# A lower bound for every wave function made of electron pairs in fixed orbitals: one C–C π bond and one C–H σ bond of vinylsilane with its C1–H5 bond stretched to 1.25 Å

Vinylsilane (C₂H₆Si, SMILES C=C[SiH3], with its heavy atoms numbered from the left), with its C1–H5 bond stretched from 1.08 to 1.25 Å. Bond lengths in Å: C1–C2 1.32. We keep 4 electrons in 4 localized RHF/6-31G orbitals, and freeze the other 28. Filled in the mean field: 1 = π(C1–C2), 2 = σ(C1–H5). Empty: 3 = σ*(C1–H5), 4 = π*(C1–C2).

H = Σ h_pq E_pq + ½ Σ (pq|rs) (E_pq E_rs − δ_qr E_ps), where E_pq = a†_p↑ a_q↑ + a†_p↓ a_q↓. It is defined by these rounded integrals, in units of 5 millihartree, with h_pq = h_qp and (pq|rs) = (qp|rs) = (rs|pq). Any others are zero.
h11 = −303, h22 = −385, h33 = −249, h44 = −253, h14 = −36, h23 = −30
(11|11) = 88, (11|22) = 70, (11|33) = 71, (11|44) = 92, (22|22) = 126, (22|33) = 121, (22|44) = 76, (33|33) = 124, (33|44) = 77, (44|44) = 101
(12|12) = 3, (13|13) = 2, (14|14) = 28, (23|23) = 32, (24|24) = 5, (34|34) = 4
(11|14) = −1, (11|23) = 16, (22|14) = 20, (22|23) = 1, (33|14) = 20, (33|23) = −1, (44|23) = 19
(12|13) = 2, (12|24) = 4, (12|34) = 3, (13|24) = 3, (13|34) = 3, (14|23) = 8, (24|34) = 4

Proved bounds are rounded outwards, the gaps between them come from the printed numbers, and a number after “at most” is rounded up. Means, estimates and other approximate numbers below are rounded one at a time, so a list of them can miss its exact total in the last digit, and one that shows as zero may just be small.

Let E be the lowest energy of 4 electrons among states in which each of these orbitals is either empty or doubly occupied (seniority zero). They include perfect pairing, the antisymmetrized geminal power and pair coupled cluster in these orbitals, so a lower bound on E limits the expectation value of H in any of those wave functions.

## Pairs as hard-core bosons

Let b_p = a_p↓ a_p↑ and N_p = b_p†b_p, which is 0 or 1. The b of different orbitals commute, and b_p b_p† = 1 − N_p. On these states
H = Σ_p (2 h_pp + (pp|pp)) N_p + Σ_{p<q} (4 (pp|qq) − 2 K_pq) N_p N_q + Σ_{p<q} K_pq (b_p†b_q + b_q†b_p),
with K_pq = (pq|pq). Count departures from the mean-field state Φ by x_i = 1 − N_i for its filled orbitals and x_a = N_a for its empty ones. Then the first two sums are
D = −888 + 244 x1 + 370 x2 + 326 x3 + 201 x4 + 274 x1x2 − 280 x1x3 − 312 x1x4 − 420 x2x3 − 294 x2x4 + 300 x3x4

## A trial state

Moving a pair from i to a raises D by some Δ. If that were the only excitation, it would have the amplitude −t, with t = K/(Δ/2 + √(Δ²/4 + K²)), and would lower the energy by K t. These are the main ones.

| i → a | K | Δ | t | K t |
| --- | --- | --- | --- | --- |
| 1 → 3 | 2 | 290 | 0.007 | 0.01 |
| 1 → 4 | 28 | 133 | 0.2019 | 5.65 |
| 2 → 3 | 32 | 276 | 0.1144 | 3.66 |
| 2 → 4 | 5 | 277 | 0.018 | 0.09 |

Tuning the amplitudes numerically for the lowest energy gives
ψ = exp(−0.2 b4†b1 − 0.11 b3†b2 − 0.01 b4†b2) Φ.
Summing exactly over its 5 configurations gives ⟨x⟩ ≈ (0.038, 0.012, 0.012, 0.039). D has the mean −879.559 and the hops −17.799, both rounded up, so E ≤ −897.35.

## A nearly linear bound on D

The squares will need a positive multiple of each x, so first get rid of most of D's products. They are large, but they are nearly those of the square of the total charge. With y_i = −x_i and y_a = x_a, the sum Σ y is zero, so we may subtract (Σ λ_p y_p)(Σ y). That takes λ_p + λ_q from the coefficient of each y_p y_q, and λ_p from that of x_p, as x² = x. If every y_p y_q had the same coefficient, taking each λ to be half of it would remove them all. In general we tune the λ numerically for the best final bound, together with the bounds on the products that remain. That tuning allows the square of any combination of the b, or of the b†, and not only the simpler squares in the next section. Tuning the λ, with general squares and nothing rounded, reaches a lower bound of about −897.38 (computed, not proved). With
λ = (107, 167, 173, 127),
D = −888 + 137 x1 + 203 x2 + 153 x3 + 74 x4 − 78 x1x4 − 80 x2x3
Drop the positive products. Bound each negative one by its own x, using x_p (1 − x_q) ≥ 0:
−78 x1x4 ≥ −78 x1, −80 x2x3 ≥ −80 x3
That leaves
D ≥ −888 + 59 x1 + 203 x2 + 73 x3 + 74 x4

## Squares that vanish to first order

To first order in its amplitudes, a state like ψ is annihilated by B_i = b_i† + Σ_a t_ia b_a† and by B_a = b_a + Σ_i t_ia b_i. Subtract Σ z_p B_p†B_p from H. That removes the hop between i and a exactly if t_ia = K_ia/(z_i + z_a). The squares of the B also contain z_p x_p + r_p (1 − x_p), where r_p = Σ_q z_q t_pq², which we round up, and the r are what lowers the bound. A hop c between two filled or two empty orbitals becomes a square when |c| (x_p + x_q) is added, so that is taken from the x too. The z should be as large as all this allows. Subtracting μ Σ y trades the filled orbitals' coefficients against the empty ones'. The numerically tuned value μ = 7 leaves room for
z = (66.3, 208.2, 65.4, 66.6)
B1 = b1† + (2/131.7) b3† + (28/132.9) b4†
B2 = b2† + (32/273.6) b3† + (5/274.8) b4†
B3 = b3 + (2/131.7) b1 + (32/273.6) b2
B4 = b4 + (28/132.9) b1 + (5/274.8) b2

The squares' cross terms also change the hops between two filled or two empty orbitals, to c = K_pq − Σ_s z_s t_ps t_qs. The table below adds up their unrounded sizes for each orbital, and rounds up. The c are about
2.63 for 1–2, 3.34 for 3–4

| orbital | coefficient of x, with μ | z | r | sizes of its leftover hops | what is left |
| --- | --- | --- | --- | --- | --- |
| 1 | 66 | 66.3 | 2.972 | 2.63 | 0.042 |
| 2 | 210 | 208.2 | 0.917 | 2.63 | 0.087 |
| 3 | 66 | 65.4 | 2.864 | 3.35 | 0.114 |
| 4 | 67 | 66.6 | 3.012 | 3.35 | 0.062 |

No leftover is negative. Hence E ≥ −888 − 2.972 − 0.917 − 2.864 − 3.012 = −897.765.

The lower bound is at most 0.42 below the upper bound. Evaluating each nonnegative part in ψ shows where that slack lies.

| part | slack |
| --- | --- |
| the squares for the filled orbitals | 0.05 |
| the squares for the empty orbitals | 0.03 |
| the squares for the leftover hops | 0.32 |
| the products that were dropped or bounded | 0.00 |
| the leftover terms in x, and rounding | 0.01 |
| rounding of the total and of the rows above | 0.01 |

## Putting the other hops to work

A hop K between two filled or two empty orbitals was paid for by the plain square of b_p + b_q or its adjoint, which doesn't vanish on ψ. Use the square of B_p + B_q instead. It pays for part of the main hops as well, and should win back up to about K Σ_s (t_ps + t_qs)².

| hop | K | estimated gain |
| --- | --- | --- |
| 1–2 | 3 | 0.21 |
| 3–4 | 4 | 0.28 |

Do this for 1–2 and 3–4. So subtract Σ Z_pq B_p†B_q, where the matrix Z has z on its diagonal and these K off it, and is positive definite. The amplitudes must now solve Σ_j Z_ij t_ja + Σ_b t_ib Z_ba = K_ia, and r_p = Σ t_pq Z_qs t_sp. With μ = 7, take
z = (68.5, 210.5, 68.2, 69.3)
B1 = b1† + 0.0062 b3† + 0.2027 b4†
B2 = b2† + 0.1146 b3† + 0.0141 b4†
B3 = b3 + 0.0062 b1 + 0.1146 b2
B4 = b4 + 0.2027 b1 + 0.0141 b2

The squares' cross terms also change the hops between two filled or two empty orbitals, to c = K_pq − Z_pq − Σ t_ps Z_su t_uq. The table below adds up their unrounded sizes for each orbital, and rounds up. The c are about
−0.34 for 1–2, −0.50 for 3–4

| orbital | coefficient of x, with μ | z | r | sizes of its leftover hops | what is left |
| --- | --- | --- | --- | --- | --- |
| 1 | 66 | 68.5 | 2.861 | 0.34 | 0.021 |
| 2 | 210 | 210.5 | 0.923 | 0.34 | 0.083 |
| 3 | 66 | 68.2 | 2.772 | 0.5 | 0.072 |
| 4 | 67 | 69.3 | 2.874 | 0.5 | 0.074 |

No leftover is negative. Rounding the amplitudes leaves hops between filled and empty orbitals whose sizes add up to at most 0.029. Hence E ≥ −888 − 2.861 − 0.923 − 2.772 − 2.874 − 0.029 = −897.459.

The lower bound is at most 0.11 below the upper bound. Evaluating each nonnegative part in ψ shows where that slack lies.

| part | slack |
| --- | --- |
| the squares for the filled orbitals | 0.01 |
| the squares for the empty orbitals | 0.01 |
| the squares for the leftover hops | 0.04 |
| the products that were dropped or bounded | 0.00 |
| the leftover terms in x, and rounding | 0.04 |
| rounding of the total and of the rows above | 0.01 |

## Testing a natural-orbital functional

Piris's functional PNOF7 prescribes the means of x_p x_q and b_p†b_q directly, without a wave function. Pair the orbitals as 1–4 and 2–3, and let φ_p = √(⟨x_p⟩(1 − ⟨x_p⟩)). The two orbitals of a pair are excited together, with ⟨b_i†b_a⟩ = −φ_i. Orbitals of different pairs are excited independently, and yet have ⟨b_p†b_q⟩ = −φ_p φ_q. With ⟨x⟩ = 0.043 and 0.015 for the pairs, which is near its minimum, and 0 for any other orbital, its energy is about −897.97. That is below the bound, so no paired state has these means, and some part of the proof must be negative for them.

| part | value for PNOF7 |
| --- | --- |
| the squares for the filled orbitals | −0.32 |
| the squares for the empty orbitals | −0.32 |
| the squares for the leftover hops | 0.09 |
| the products that were dropped or bounded | 0.00 |
| the leftover terms in x, and rounding | 0.04 |

## Is the true ground state paired?

Now allow any state, and let E′ be the lowest energy of all. Diagonalizing numerically gives E′ ≈ −898.012. That is below the lower bound on E, which suggests that the answer is no, but isn't a proof.

H is small enough to diagonalize numerically, so we use the ground state and its energy to choose a short trial state, allowing up to six configurations and 20 determinants in all. For an upper bound, mix these configurations, where |2200⟩ means a†_1↑ a†_1↓ a†_2↑ a†_2↓ acting on the vacuum, and so on:
φ1 = |2200⟩
φ2 = |0202⟩
φ3 = |2020⟩
φ4 = |↑↓↑↓⟩ − |↑↓↓↑⟩ − |↓↑↑↓⟩ + |↓↑↓↑⟩
φ5 = |0022⟩
The determinant |2200⟩ has the energy −2·303 − 2·385 + 88 + 126 + 4·70 − 2·3 = −888. By the Slater–Condon rules, the lower triangle of ⟨φi|H + 888|φj⟩ is
φ1: 0
φ2: 28, 133
φ3: 32, 0, 276
φ4: −22, −4, −4, 714
φ5: 0, 32, 28, −22, 409
Take ψ′ = 100 φ1 − 20 φ2 − 11 φ3 + 3 φ4 + 2 φ5. Then ⟨ψ′|H + 888|ψ′⟩ = −104254 and ⟨ψ′|ψ′⟩ = 10561, so E′ ≤ −888 − 104254/10561 ≤ −897.87.

That is below the bound on E, so every paired wave function in these orbitals misses the true energy by at least 0.41.

## Result

So, rounding outwards, −897.46 ≤ E ≤ −897.35 is proved for this Hamiltonian. The window is 0.11 wide (about 0.55 millihartree), against the 9.35 by which the upper bound lies below the mean-field determinant. Diagonalizing in floating point gives E ≈ −897.37, which isn't part of the proof.

# The same method for 10 electrons in 7 orbitals of trans-difluorodiazene

trans-difluorodiazene (F₂N₂, SMILES F/N=N/F, with its heavy atoms numbered from the left). It lies in the xy plane. Bond lengths in Å: F1–N2 1.35; N2–N3 1.23. We keep 10 electrons in 7 localized RHF/cc-pVDZ orbitals, and freeze the other 22. Filled in the mean field: 1 = σ(F1–N2), 2 = sp(N2), 3 = sp(N3), 4 = p(F1), 5 = πz(N2–N3). Empty: 6 = πz*(N2–N3), 7 = σ*(F1–N2). Only h_pp and the Coulomb and exchange integrals are kept, as no others matter below.

H = Σ h_pq E_pq + ½ Σ (pq|rs) (E_pq E_rs − δ_qr E_ps), where E_pq = a†_p↑ a_q↑ + a†_p↓ a_q↓. It is defined by these rounded integrals, in units of 10 millihartree, with h_pq = h_qp and (pq|rs) = (qp|rs) = (rs|pq). Any others are zero.
h11 = −569, h22 = −466, h33 = −413, h44 = −473, h55 = −443, h66 = −420, h77 = −466
(11|11) = 86, (11|22) = 48, (11|33) = 29, (11|44) = 71, (11|55) = 41, (11|66) = 42, (11|77) = 74, (22|22) = 81, (22|33) = 29, (22|44) = 33, (22|55) = 48, (22|66) = 51, (22|77) = 57, (33|33) = 81, (33|44) = 25, (33|55) = 48, (33|66) = 51, (33|77) = 30, (44|44) = 91, (44|55) = 30, (44|66) = 31, (44|77) = 60, (55|55) = 56, (55|66) = 55, (55|77) = 45, (66|66) = 57, (66|77) = 47, (77|77) = 73
(12|12) = 2, (14|14) = 5, (15|15) = 1, (16|16) = 1, (17|17) = 22, (25|25) = 4, (26|26) = 6, (27|27) = 5, (35|35) = 4, (36|36) = 6, (37|37) = 1, (47|47) = 3, (56|56) = 17, (57|57) = 2, (67|67) = 2

Let E be the lowest energy of 10 electrons among states in which each of these orbitals is either empty or doubly occupied (seniority zero).

## Pairs as hard-core bosons

On these states
H = Σ_p (2 h_pp + (pp|pp)) N_p + Σ_{p<q} (4 (pp|qq) − 2 K_pq) N_p N_q + Σ_{p<q} K_pq (b_p†b_q + b_q†b_p),
with K_pq = (pq|pq). Count departures from the mean-field state Φ by x_i = 1 − N_i for its filled orbitals and x_a = N_a for its empty ones. Then the first two sums are
D = −2757 + 312 x1 + 231 x2 + 229 x3 + 229 x4 + 180 x5 + 77 x6 + 139 x7 + 188 x1x2 + 116 x1x3 + 274 x1x4 + 162 x1x5 − 166 x1x6 − 252 x1x7 + 116 x2x3 + 132 x2x4 + 184 x2x5 − 192 x2x6 − 218 x2x7 + 100 x3x4 + 184 x3x5 − 192 x3x6 − 118 x3x7 + 120 x4x5 − 124 x4x6 − 234 x4x7 − 186 x5x6 − 176 x5x7 + 184 x6x7

## A trial state

| i → a | K | Δ | t | K t |
| --- | --- | --- | --- | --- |
| 1 → 6 | 1 | 223 | 0.004 | 0.00 |
| 1 → 7 | 22 | 199 | 0.109 | 2.40 |
| 2 → 6 | 6 | 116 | 0.052 | 0.31 |
| 2 → 7 | 5 | 152 | 0.0329 | 0.16 |
| 3 → 6 | 6 | 114 | 0.052 | 0.31 |
| 3 → 7 | 1 | 250 | 0.004 | 0.00 |
| 4 → 7 | 3 | 134 | 0.022 | 0.07 |
| 5 → 6 | 17 | 71 | 0.227 | 3.86 |
| 5 → 7 | 2 | 143 | 0.014 | 0.03 |

Tuning the amplitudes numerically for the lowest energy gives
ψ = exp(−0.11 b7†b1 − 0.04 b6†b2 − 0.03 b7†b2 − 0.04 b6†b3 − 0.02 b7†b4 − 0.22 b6†b5 − 0.01 b7†b5) Φ.
Summing exactly over its 17 configurations gives ⟨x⟩ ≈ (0.012, 0.002, 0.002, 0.000, 0.046, 0.049, 0.013). D has the mean −2750.80 and the hops −13.07, both rounded up, so E ≤ −2763.87.

## A nearly linear bound on D

With y_i = −x_i and y_a = x_a, the sum Σ y is zero, so we may subtract (Σ λ_p y_p)(Σ y). Tuning the λ, with general squares and nothing rounded, reaches a lower bound of about −2763.96 (computed, not proved). With
λ = (86, 102, 14, 44, 76, 80, 104),
D = −2757 + 226 x1 + 129 x2 + 215 x3 + 185 x4 + 104 x5 − 3 x6 + 35 x7 + 16 x1x3 + 144 x1x4 − 62 x1x7 − 14 x2x4 + 6 x2x5 − 10 x2x6 − 12 x2x7 + 42 x3x4 + 94 x3x5 − 98 x3x6 − 86 x4x7 − 30 x5x6 + 4 x5x7
Keep each positive product k_ia x_i x_a whose filled and empty orbitals are joined by a hop, and drop the other positive products. Bound each negative one by its own x, using x_p (1 − x_q) ≥ 0:
−62 x1x7 ≥ −62 x1, −14 x2x4 ≥ −14 x4, −10 x2x6 ≥ −10 x2, −12 x2x7 ≥ −12 x2, −98 x3x6 ≥ −98 x3, −86 x4x7 ≥ −86 x4, −30 x5x6 ≥ −30 x5
That leaves
D ≥ −2757 + 164 x1 + 107 x2 + 117 x3 + 85 x4 + 74 x5 − 3 x6 + 35 x7 + 4 x5x7

## Squares that vanish to first order

Subtract Σ z_p B_p†B_p from H. Subtract the square of b_i†b_a + t_ia too, with the weight k_ia, which uses up a kept product and costs k_ia t_ia². That removes the hop between i and a exactly if t_ia = K_ia/(z_i + z_a + k_ia). The numerically tuned value μ = −35 leaves room for
z = (122.5, 66.8, 78.3, 45.1, 33.3, 33, 70.1)
B1 = b1† + (1/155.5) b6† + (22/192.6) b7†
B2 = b2† + (6/99.8) b6† + (5/136.9) b7†
B3 = b3† + (6/111.3) b6† + (1/148.4) b7†
B4 = b4† + (3/115.2) b7†
B5 = b5† + (17/66.3) b6† + (2/107.4) b7†
B6 = b6 + (1/155.5) b1 + (6/99.8) b2 + (6/111.3) b3 + (17/66.3) b5
B7 = b7 + (22/192.6) b1 + (5/136.9) b2 + (1/148.4) b3 + (3/115.2) b4 + (2/107.4) b5

The squares' cross terms also change the hops between two filled or two empty orbitals, to c = K_pq − Σ_s z_s t_ps t_qs. The table below adds up their unrounded sizes for each orbital, and rounds up. The c are about
1.69 for 1–2, −0.07 for 1–3, 4.79 for 1–4, 0.80 for 1–5, −0.12 for 2–3, −0.07 for 2–4, 3.44 for 2–5, −0.01 for 3–4, 3.54 for 3–5, −0.03 for 4–5, 1.58 for 6–7

| orbital | coefficient of x, with μ | z | r | sizes of its leftover hops | what is left |
| --- | --- | --- | --- | --- | --- |
| 1 | 129 | 122.5 | 0.917 | 7.35 | 0.067 |
| 2 | 72 | 66.8 | 0.213 | 5.33 | 0.083 |
| 3 | 82 | 78.3 | 0.1 | 3.74 | 0.06 |
| 4 | 50 | 45.1 | 0.048 | 4.91 | 0.038 |
| 5 | 39 | 33.3 | 2.194 | 7.81 | 0.084 |
| 6 | 32 | 33 | 2.664 | 1.58 | 0.084 |
| 7 | 70 | 70.1 | 1.734 | 1.58 | 0.054 |

No leftover is negative. The terms k t² add up to at most 0.002. Hence E ≥ −2757 − 0.917 − 0.213 − 0.1 − 0.048 − 2.194 − 2.664 − 1.734 − 0.002 = −2764.872.

The lower bound is at most 1.01 below the upper bound.

| part | slack |
| --- | --- |
| the squares for the filled orbitals | 0.10 |
| the squares for the empty orbitals | 0.12 |
| the squares for the leftover hops | 0.73 |
| the squares of the b_i†b_a + t | 0.00 |
| the products that were dropped or bounded | 0.04 |
| the leftover terms in x, and rounding | 0.01 |
| rounding of the total and of the rows above | 0.01 |

## Putting the other hops to work

A hop K between two filled or two empty orbitals was paid for by the plain square of b_p + b_q or its adjoint, which doesn't vanish on ψ. Use the square of B_p + B_q instead.

| hop | K | estimated gain |
| --- | --- | --- |
| 1–2 | 2 | 0.05 |
| 1–4 | 5 | 0.10 |
| 1–5 | 1 | 0.09 |
| 2–5 | 4 | 0.41 |
| 3–5 | 4 | 0.39 |
| 6–7 | 2 | 0.21 |

Do this for 1–2, 1–4, 1–5, 2–5, 3–5 and 6–7. So subtract Σ Z_pq B_p†B_q, where the matrix Z has z on its diagonal and these K off it, and is positive definite. The amplitudes must now solve Σ_j Z_ij t_ja + Σ_b t_ib Z_ba + k_ia t_ia = K_ia, and r_p = Σ t_pq Z_qs t_sp. With μ = −38, take
z = (126.1, 68.2, 78.5, 46.7, 36.8, 36.9, 74.2)
B1 = b1† + 0.0028 b6† + 0.1089 b7†
B2 = b2† + 0.0478 b6† + 0.0326 b7†
B3 = b3† + 0.0441 b6† + 0.0057 b7†
B4 = b4† − 0.0007 b6† + 0.0203 b7†
B5 = b5† + 0.2253 b6† + 0.0112 b7†
B6 = b6 + 0.0028 b1 + 0.0478 b2 + 0.0441 b3 − 0.0007 b4 + 0.2253 b5
B7 = b7 + 0.1089 b1 + 0.0326 b2 + 0.0057 b3 + 0.0203 b4 + 0.0112 b5

The squares' cross terms also change the hops between two filled or two empty orbitals, to c = K_pq − Z_pq − Σ t_ps Z_su t_uq. The table below adds up their unrounded sizes for each orbital, and rounds up. The c are about
−0.28 for 1–2, −0.06 for 1–3, −0.16 for 1–4, −0.16 for 1–5, −0.09 for 2–3, −0.05 for 2–4, −0.44 for 2–5, −0.01 for 3–4, −0.37 for 3–5, −0.02 for 4–5, −0.33 for 6–7

| orbital | coefficient of x, with μ | z | r | sizes of its leftover hops | what is left |
| --- | --- | --- | --- | --- | --- |
| 1 | 126 | 126.1 | 0.882 | 0.67 | 0.112 |
| 2 | 69 | 68.2 | 0.17 | 0.87 | 0.1 |
| 3 | 79 | 78.5 | 0.076 | 0.54 | 0.036 |
| 4 | 47 | 46.7 | 0.031 | 0.25 | 0.081 |
| 5 | 36 | 36.8 | 1.893 | 1 | 0.093 |
| 6 | 35 | 36.9 | 2.345 | 0.34 | 0.105 |
| 7 | 73 | 74.2 | 1.637 | 0.34 | 0.097 |

No leftover is negative. Rounding the amplitudes leaves hops between filled and empty orbitals whose sizes add up to at most 0.032. The terms k t² add up to at most 0.001. Hence E ≥ −2757 − 0.882 − 0.17 − 0.076 − 0.031 − 1.893 − 2.345 − 1.637 − 0.032 − 0.001 = −2764.067.

The lower bound is at most 0.20 below the upper bound.

| part | slack |
| --- | --- |
| the squares for the filled orbitals | 0.01 |
| the squares for the empty orbitals | 0.04 |
| the squares for the leftover hops | 0.06 |
| the squares of the b_i†b_a + t | 0.00 |
| the products that were dropped or bounded | 0.04 |
| the leftover terms in x, and rounding | 0.05 |

## Testing a natural-orbital functional

Piris's functional PNOF7 prescribes the means of x_p x_q and b_p†b_q directly, without a wave function. Pair the orbitals as 1–7 and 5–6, and let φ_p = √(⟨x_p⟩(1 − ⟨x_p⟩)). With ⟨x⟩ = 0.013 and 0.052 for the pairs, which is near its minimum, and 0 for any other orbital, its energy is about −2763.55. That is above the proved bound, so this test doesn't rule these means out.

## Result

So, rounding outwards, −2764.07 ≤ E ≤ −2763.87 is proved for this Hamiltonian. The window is 0.20 wide (about 2.0 millihartree), against the 6.87 by which the upper bound lies below the mean-field determinant. Diagonalizing in floating point gives E ≈ −2763.88, which isn't part of the proof.